A lower bound worked in full for ClSN, (4e, 4o)

The model geometry is Cs, with these bond lengths in Å: N–S 1.46; S–Cl 2.20. Angle: Cl–S–N 118°. H is the Coulomb Hamiltonian of 4 electrons in the 4 natural orbitals of a ¹A′ CASSCF/cc-pVTZ solution, with 18 inner orbitals (15 a′, 3 a″) kept full.

Orbitals (Cs labels; main atomic weights):
1 (a′): in-plane π(N–S); N 2p 68%, S 3p 14%
2 (a″): π(N–S); S 3p 54%, N 2p 42%
3 (a″): π*(N–S); N 2p 57%, S 3p 40%
4 (a′): mixed; S 3p 40%, N 2p 31%

With E_pq = Σ_σ a†_pσ a_qσ, and leaving out the constant energy of the nuclei and inner orbitals, H = Σ h_pq E_pq + ½ Σ (pq|rs)(E_pq E_rs − δ_qr E_ps). The integrals below, rounded to whole millihartrees (mEh), define this finite model, whose lower bounds say nothing about the continuum. Those not related to them by permutation symmetry are zero.
h₁₁ = −1810, h₂₂ = −1813, h₃₃ = −1601, h₄₄ = −1379, h₁₄ = −236, h₂₃ = −208
(11|11) = 500, (22|22) = 455, (33|33) = 519, (44|44) = 458, (11|22) = 421, (11|33) = 456, (11|44) = 459, (22|33) = 465, (22|44) = 408, (33|44) = 441
(12|12) = 19, (13|13) = 19, (14|14) = 143, (23|23) = 145, (24|24) = 15, (34|34) = 20
(11|14) = 118, (11|23) = 96, (12|13) = 7, (12|24) = −2, (12|34) = 17, (13|24) = 14, (13|34) = 6, (14|22) = 52, (14|23) = 112, (14|33) = 101, (14|44) = 77, (22|23) = 38, (23|33) = 89, (23|44) = 55, (24|34) = −1

Enclose its lowest singlet energy E by a trial state and a certificate short enough to check.

Energy bounds are rounded outwards (lower ones down, upper ones up), and floors on eigenvalues and the certificate's constant are rounded down. Gaps come from the printed energies.

The determinant Φ with occupations |2200⟩ has E₀ = 2h₁₁ + 2h₂₂ + (11|11) + (22|22) + 4(11|22) − 2(12|12) = −4645. These orthogonal functions have its spin:
E₃₂E₄₁Φ, with squared norm 4 and coupling to Φ −2(13|24) + 4(14|23) = 420
E₃₂²Φ/2, with coupling to Φ (23|23) = 145, lies −2h₂₂ + 2h₃₃ − (22|22) + (33|33) − 4(11|22) + 4(11|33) + 2(12|12) − 2(13|13) = 628 above it
E₄₁²Φ/2, with coupling to Φ (14|14) = 143
E₃₁²E₄₂²Φ/4, with coupling to Φ 0
On Φ and these, H − E₀ has the lower triangle [0; 420, 3774; 145, 414, 628; 143, 414, 0, 776; 0, 420, 143, 145, 1386]. The coefficients 1, −0.08, −0.17, −0.14, 0.05 give E ≤ −4645 − 82.8492/1.0766 ≤ −4721.95. Full CI, which is numerically exact, gives E ≤ −4725.699, so the correlation energy E₀ − E is 80.699 mEh.

On 4 electrons, H is a sum over pairs of K = (h + h′)/3 + v, where h and h′ act on the pair's two electrons and v is their repulsion. A singlet has on average 3 singlet and 3 triplet pairs. Each costs at least K's lowest eigenvalue for its spin (the D condition). The normalized pair 11 has 2×(−1810)/3 + 500 = −706.7, and 12 has (−1810 − 1813)/3 + 421 ± 19. Here are K's blocks, as rounded lower triangles, each with a floor on its eigenvalues that was proved by exact elimination.
Singlet 11, 14, 22, 23, 33, 44: [−706.7; 55.6, −461.0; 19.0, −2.8, −753.7; 9.9, 31.0, −44.3, −528.0; 19.0, 8.5, 145.0, 27.8, −548.3; 143.0, −2.4, 15.0, −1.4, 20.0, −461.3] ≥ −838.6
Singlet 12, 13, 24, 34: [−767.7; 33.7, −662.0; −28.7, 129.0, −641.0; 126.0, 28.3, −15.3, −532.3] ≥ −838.0
Triplet 12, 13, 24, 34: [−805.7; 19.7, −700.0; 24.7, −95.0, −671.0; −98.0, −16.3, −13.3, −572.3] ≥ −849.1
Triplet 14, 23: [−747.0; 3.0, −818.0] ≥ −818.2
So E ≥ −3×838.6 − 3×849.1 = −5063.1, a gap of 418% of the correlation energy.

Holes give the Q condition. The full shell has the Fock elements F₁₁ = −1810 + 500 + 2×421 − 19 + 2×456 − 19 + 2×459 − 143 = 1181, F₂₂ = −1813 + 455 + 2×421 − 19 + 2×465 − 145 + 2×408 − 15 = 1051, F₃₃ = −1601 + 519 + 2×456 − 19 + 2×465 − 145 + 2×441 − 20 = 1458, F₄₄ = −1379 + 458 + 2×459 − 143 + 2×408 − 15 + 2×441 − 20 = 1517, F₁₄ = 261 and F₂₃ = 215, and the energy tr(h + F) = −1396. Its 4 holes have −F for h and the same repulsion, and form 3 singlet and 3 triplet pairs.
Singlet 11, 14, 22, 23, 33, 44: [−287.3; 43.8, −297.3; 19.0, −2.8, −245.7; 9.9, 31.0, −47.6, −226.3; 19.0, 8.5, 145.0, 24.5, −453.0; 143.0, −14.1, 15.0, −1.4, 20.0, −553.3] ≥ −619.5
Singlet 12, 13, 24, 34: [−304.0; 31.3, −404.7; −37.0, 129.0, −433.0; 126.0, 20.0, −17.7, −530.7] ≥ −587.6
Triplet 12, 13, 24, 34: [−342.0; 17.3, −442.7; 33.0, −95.0, −463.0; −98.0, −8.0, −15.7, −570.7] ≥ −607.2
Triplet 14, 23: [−583.3; 3.0, −516.3] ≥ −583.5
So E ≥ −1396 − 3×619.5 − 3×607.2 = −5076.1, a gap of 434%.

Subtracting squares first does better. Let γ_pq = ⟨E_pq⟩ and Γ_pq,rs = Σ_στ ⟨a†_pσ a†_qτ a_sτ a_rσ⟩ = Γ_qp,sr = Γ_rs,pq in a real state, so that ⟨H⟩ = Σ h_pq γ_pq + ½ Σ (pr|qs) Γ_pq,rs. ‖B‖² is ⟨B†B⟩ summed over any spin components, P†_pq = a†_p↑a†_q↓ + a†_q↑a†_p↓ (one term if p = q), and σ_pq = a†_p σ a_q with Pauli's matrices.
s₁ = ‖E₁₄ + 0.86E₂₃ + 0.34E₃₂ + 0.29E₄₁‖² = 0.0841γ₁₁ + 0.1156γ₂₂ + 0.7396γ₃₃ + γ₄₄ + 1.0841Γ₁₄,₄₁ + 0.8552Γ₂₃,₃₂ + 0.58Γ₁₁,₄₄ + 1.1788Γ₁₂,₄₃ + 1.9172Γ₁₃,₄₂ + 0.5848Γ₂₂,₃₃
s₂ = ‖P†₂₂ − 0.49P†₂₃ + 0.19P†₃₃‖² = 1.5163 − 1.2401γ₂₂ − 0.2762γ₃₃ + 1.1662γ₂₃ + 0.5Γ₂₂,₂₂ + 0.2401Γ₂₃,₂₃ + 0.2401Γ₂₃,₃₂ + 0.01805Γ₃₃,₃₃ − 0.98Γ₂₂,₂₃ + 0.19Γ₂₂,₃₃ − 0.1862Γ₂₃,₃₃
s₃ = ‖E₁₃ + 0.99E₂₄ + 0.89E₂₁ + 0.87E₃₄‖² = 0.7921γ₁₁ + γ₃₃ + 1.737γ₄₄ + 1.7622γ₁₄ + 0.7921Γ₁₂,₂₁ + Γ₁₃,₃₁ + 0.9801Γ₂₄,₄₂ + 0.7569Γ₃₄,₄₃ + 1.78Γ₁₁,₂₃ + 1.7622Γ₁₂,₂₄ + 1.5486Γ₁₃,₂₄ + 1.98Γ₁₄,₃₂ + 1.74Γ₁₄,₃₃ + 1.7226Γ₂₄,₄₃
s₄ = ‖P†₁₁ + 0.4P†₁₄ + 0.16P†₄₄‖² = 1.3456 − 1.16γ₁₁ − 0.1856γ₄₄ − 0.928γ₁₄ + 0.5Γ₁₁,₁₁ + 0.16Γ₁₄,₁₄ + 0.16Γ₁₄,₄₁ + 0.0128Γ₄₄,₄₄ + 0.8Γ₁₁,₁₄ + 0.16Γ₁₁,₄₄ + 0.128Γ₁₄,₄₄
s₅ = ‖P†₁₂ − 0.61P†₂₄ + 0.15P†₃₄ + 0.13P†₁₃‖² = 2.823 − 1.0169γ₁₁ − 1.3721γ₂₂ − 0.0394γ₃₃ − 0.3946γ₄₄ + 1.181γ₁₄ − 0.077γ₂₃ + Γ₁₂,₁₂ + Γ₁₂,₂₁ + 0.0169Γ₁₃,₁₃ + 0.0169Γ₁₃,₃₁ + 0.3721Γ₂₄,₂₄ + 0.3721Γ₂₄,₄₂ + 0.0225Γ₃₄,₃₄ + 0.0225Γ₃₄,₄₃ + 0.26Γ₁₂,₁₃ − 1.22Γ₁₂,₂₄ + 0.26Γ₁₂,₃₁ + 0.3Γ₁₂,₃₄ − 1.22Γ₁₂,₄₂ + 0.3Γ₁₂,₄₃ − 0.1586Γ₁₃,₂₄ + 0.039Γ₁₃,₃₄ − 0.1586Γ₁₃,₄₂ + 0.039Γ₁₃,₄₃ − 0.183Γ₂₄,₃₄ − 0.183Γ₂₄,₄₃
s₆ = ‖σ₃₄ + 0.69σ₂₁ + 0.31σ₄₃ − 0.19σ₁₂‖² = 1.4283γ₁₁ + 0.1083γ₂₂ + 0.2883γ₃₃ + 3γ₄₄ − 1.0244Γ₁₂,₁₂ − 0.5122Γ₁₂,₂₁ − 2.1922Γ₃₄,₃₄ − 1.0961Γ₃₄,₄₃ + 0.7866Γ₁₁,₂₂ − 1.2622Γ₁₃,₂₄ − 2.5244Γ₁₃,₄₂ − 0.0478Γ₁₄,₂₃ − 0.0956Γ₁₄,₃₂ − 1.86Γ₃₃,₄₄
s₇ = ‖E₁₃ − 0.49E₂₁ − 0.46E₃₄ − 0.17E₂₄‖² = 0.2401γ₁₁ + γ₃₃ + 0.2405γ₄₄ + 0.1666γ₁₄ + 0.2401Γ₁₂,₂₁ + Γ₁₃,₃₁ + 0.0289Γ₂₄,₄₂ + 0.2116Γ₃₄,₄₃ − 0.98Γ₁₁,₂₃ + 0.1666Γ₁₂,₂₄ + 0.4508Γ₁₃,₂₄ − 0.34Γ₁₄,₃₂ − 0.92Γ₁₄,₃₃ + 0.1564Γ₂₄,₄₃
s₈ = ‖E₂₄ − 0.66E₃₄ − 0.23E₁₃ − 0.2E₂₁‖² = 0.04γ₁₁ + 0.0529γ₃₃ + 1.4356γ₄₄ − 0.4γ₁₄ + 0.04Γ₁₂,₂₁ + 0.0529Γ₁₃,₃₁ + Γ₂₄,₄₂ + 0.4356Γ₃₄,₄₃ + 0.092Γ₁₁,₂₃ − 0.4Γ₁₂,₂₄ + 0.264Γ₁₃,₂₄ − 0.46Γ₁₄,₃₂ + 0.3036Γ₁₄,₃₃ − 1.32Γ₂₄,₄₃
s₉ = ‖E₂₃ − 0.89E₁₄ + 0.12E₃₂ − 0.03E₄₁‖² = 0.0009γ₁₁ + 0.0144γ₂₂ + γ₃₃ + 0.7921γ₄₄ + 0.793Γ₁₄,₄₁ + 1.0144Γ₂₃,₃₂ + 0.0534Γ₁₁,₄₄ − 0.2736Γ₁₂,₄₃ − 1.7872Γ₁₃,₄₂ + 0.24Γ₂₂,₃₃

In ⟨H⟩ − 168.5s₁ − 104.2s₂ − 25s₃ − 103.6s₄ − 35s₅ − 18s₆ − 36s₇ − 10s₈ − 11s₉, these coefficients change:
constant: −1.5163×104.2 − 1.3456×103.6 − 2.823×35 ≥ −396.21
γ₁₁: −1810 − 0.0841×168.5 − 0.7921×25 + 1.16×103.6 + 1.0169×35 − 1.4283×18 − 0.2401×36 − 0.04×10 − 0.0009×11 ≈ −1722.97
γ₂₂: −1813 − 0.1156×168.5 + 1.2401×104.2 + 1.3721×35 − 0.1083×18 − 0.0144×11 ≈ −1657.34
γ₃₃: −1601 − 0.7396×168.5 + 0.2762×104.2 − 25 + 0.0394×35 − 0.2883×18 − 36 − 0.0529×10 − 11 ≈ −1773.18
γ₄₄: −1379 − 168.5 − 1.737×25 + 0.1856×103.6 + 0.3946×35 − 3×18 − 0.2405×36 − 1.4356×10 − 0.7921×11 ≈ −1643.61
γ₁₄: −472 − 1.7622×25 + 0.928×103.6 − 1.181×35 − 0.1666×36 + 0.4×10 ≈ −463.25
γ₂₃: −416 − 1.1662×104.2 + 0.077×35 ≈ −534.82
Γ₁₁,₁₁: 250 − 0.5×103.6 = 198.2
Γ₁₂,₁₂: 421 − 35 + 1.0244×18 ≈ 404.44
Γ₁₂,₂₁: 19 − 0.7921×25 − 35 + 0.5122×18 − 0.2401×36 − 0.04×10 ≈ −35.63
Γ₁₃,₁₃: 456 − 0.0169×35 ≈ 455.41
Γ₁₃,₃₁: 19 − 25 − 0.0169×35 − 36 − 0.0529×10 ≈ −43.12
Γ₁₄,₁₄: 459 − 0.16×103.6 ≈ 442.42
Γ₁₄,₄₁: 143 − 1.0841×168.5 − 0.16×103.6 − 0.793×11 ≈ −64.97
Γ₂₂,₂₂: 227.5 − 0.5×104.2 = 175.4
Γ₂₃,₂₃: 465 − 0.2401×104.2 ≈ 439.98
Γ₂₃,₃₂: 145 − 0.8552×168.5 − 0.2401×104.2 − 1.0144×11 ≈ −35.28
Γ₂₄,₂₄: 408 − 0.3721×35 ≈ 394.98
Γ₂₄,₄₂: 15 − 0.9801×25 − 0.3721×35 − 0.0289×36 − 10 ≈ −33.57
Γ₃₃,₃₃: 259.5 − 0.01805×104.2 ≈ 257.62
Γ₃₄,₃₄: 441 − 0.0225×35 + 2.1922×18 ≈ 479.67
Γ₃₄,₄₃: 20 − 0.7569×25 − 0.0225×35 + 1.0961×18 − 0.2116×36 − 0.4356×10 ≈ 8.05
Γ₄₄,₄₄: 229 − 0.0128×103.6 ≈ 227.67
Γ₁₁,₁₄: 236 − 0.8×103.6 = 153.12
Γ₁₁,₂₂: 19 − 0.7866×18 ≈ 4.84
Γ₁₁,₂₃: 14 − 1.78×25 + 0.98×36 − 0.092×10 = 3.86
Γ₁₁,₄₄: 143 − 0.58×168.5 − 0.16×103.6 − 0.0534×11 ≈ 28.11
Γ₁₂,₁₃: 192 − 0.26×35 = 182.9
Γ₁₂,₂₄: −4 − 1.7622×25 + 1.22×35 − 0.1666×36 + 0.4×10 ≈ −7.35
Γ₁₂,₃₁: 14 − 0.26×35 = 4.9
Γ₁₂,₃₄: 28 − 0.3×35 = 17.5
Γ₁₂,₄₂: 104 + 1.22×35 = 146.7
Γ₁₂,₄₃: 224 − 1.1788×168.5 − 0.3×35 + 0.2736×11 ≈ 17.88
Γ₁₃,₂₄: 34 − 1.5486×25 + 0.1586×35 + 1.2622×18 − 0.4508×36 − 0.264×10 ≈ 4.69
Γ₁₃,₃₄: 12 − 0.039×35 ≈ 10.64
Γ₁₃,₄₂: 224 − 1.9172×168.5 + 0.1586×35 + 2.5244×18 + 1.7872×11 ≈ −28.4
Γ₁₃,₄₃: 202 − 0.039×35 ≈ 200.64
Γ₁₄,₂₃: 34 + 0.0478×18 ≈ 34.86
Γ₁₄,₃₂: 28 − 1.98×25 + 0.0956×18 + 0.34×36 + 0.46×10 ≈ −2.94
Γ₁₄,₃₃: 12 − 1.74×25 + 0.92×36 − 0.3036×10 ≈ −1.42
Γ₁₄,₄₄: 154 − 0.128×103.6 ≈ 140.74
Γ₂₂,₂₃: 76 + 0.98×104.2 ≈ 178.12
Γ₂₂,₃₃: 145 − 0.5848×168.5 − 0.19×104.2 − 0.24×11 ≈ 24.02
Γ₂₃,₃₃: 178 + 0.1862×104.2 ≈ 197.4
Γ₂₄,₃₄: 110 + 0.183×35 ≈ 116.41
Γ₂₄,₄₃: −2 − 1.7226×25 + 0.183×35 − 0.1564×36 + 1.32×10 ≈ −31.09
Γ₃₃,₄₄: 20 + 1.86×18 = 53.48
Sharing each, unrounded, among its equal moments gives new integrals, and a new K.
Singlet 11, 14, 22, 23, 33, 44: [−752.25; −0.92, −744.74; 4.84, −2.83, −754.10; 2.73, 15.96, −0.11, −738.81; 19.00, −1.00, 24.02, 13.53, −666.88; 28.11, −9.67, 15.00, −1.41, 53.48, −640.39] ≥ −760.90
Singlet 12, 13, 24, 34: [−757.96; 4.76, −753.10; −7.53, −11.86, −738.91; 17.69, 28.43, −46.48, −651.21] ≥ −760.90
Triplet 12, 13, 24, 34: [−686.71; −0.14, −666.85; 0.18, 16.54, −671.78; −0.19, −17.79, −15.39, −667.31] ≥ −686.79
Triplet 14, 23: [−614.80; 18.90, −668.25] ≥ −674.26
So E ≥ −396.21 − 3×760.90 − 3×686.79 = −4739.28, a gap of 17%, and with the short trial state −4739.28 ≤ E ≤ −4721.95.

What each square buys, with the weights optimized afresh each time:
square | E ≥ with those up to it | E ≥ with all but it
s₁ | −4903.1 | −4997
s₂ | −4876.4 | −4843.1
s₃ | −4828.4 | −4804.6
s₄ | −4817.3 | −4803.9
s₅ | −4775.6 | −4803.3
s₆ | −4755.3 | −4769.8
s₇ | −4743.2 | −4754.9
s₈ | −4740.2 | −4741.7
s₉ | −4738.1 | −4740.2

A semidefinite program over all squares of aa, a†a† and a†a (DQG) certifies −4729.14 (a gap of 4.3%, in 0.04 s). Adding T1 and T2′, the sums of two squares of cubic operators whose three-electron terms cancel, gives −4726.335 (a gap of 0.79%, in 0.1 s).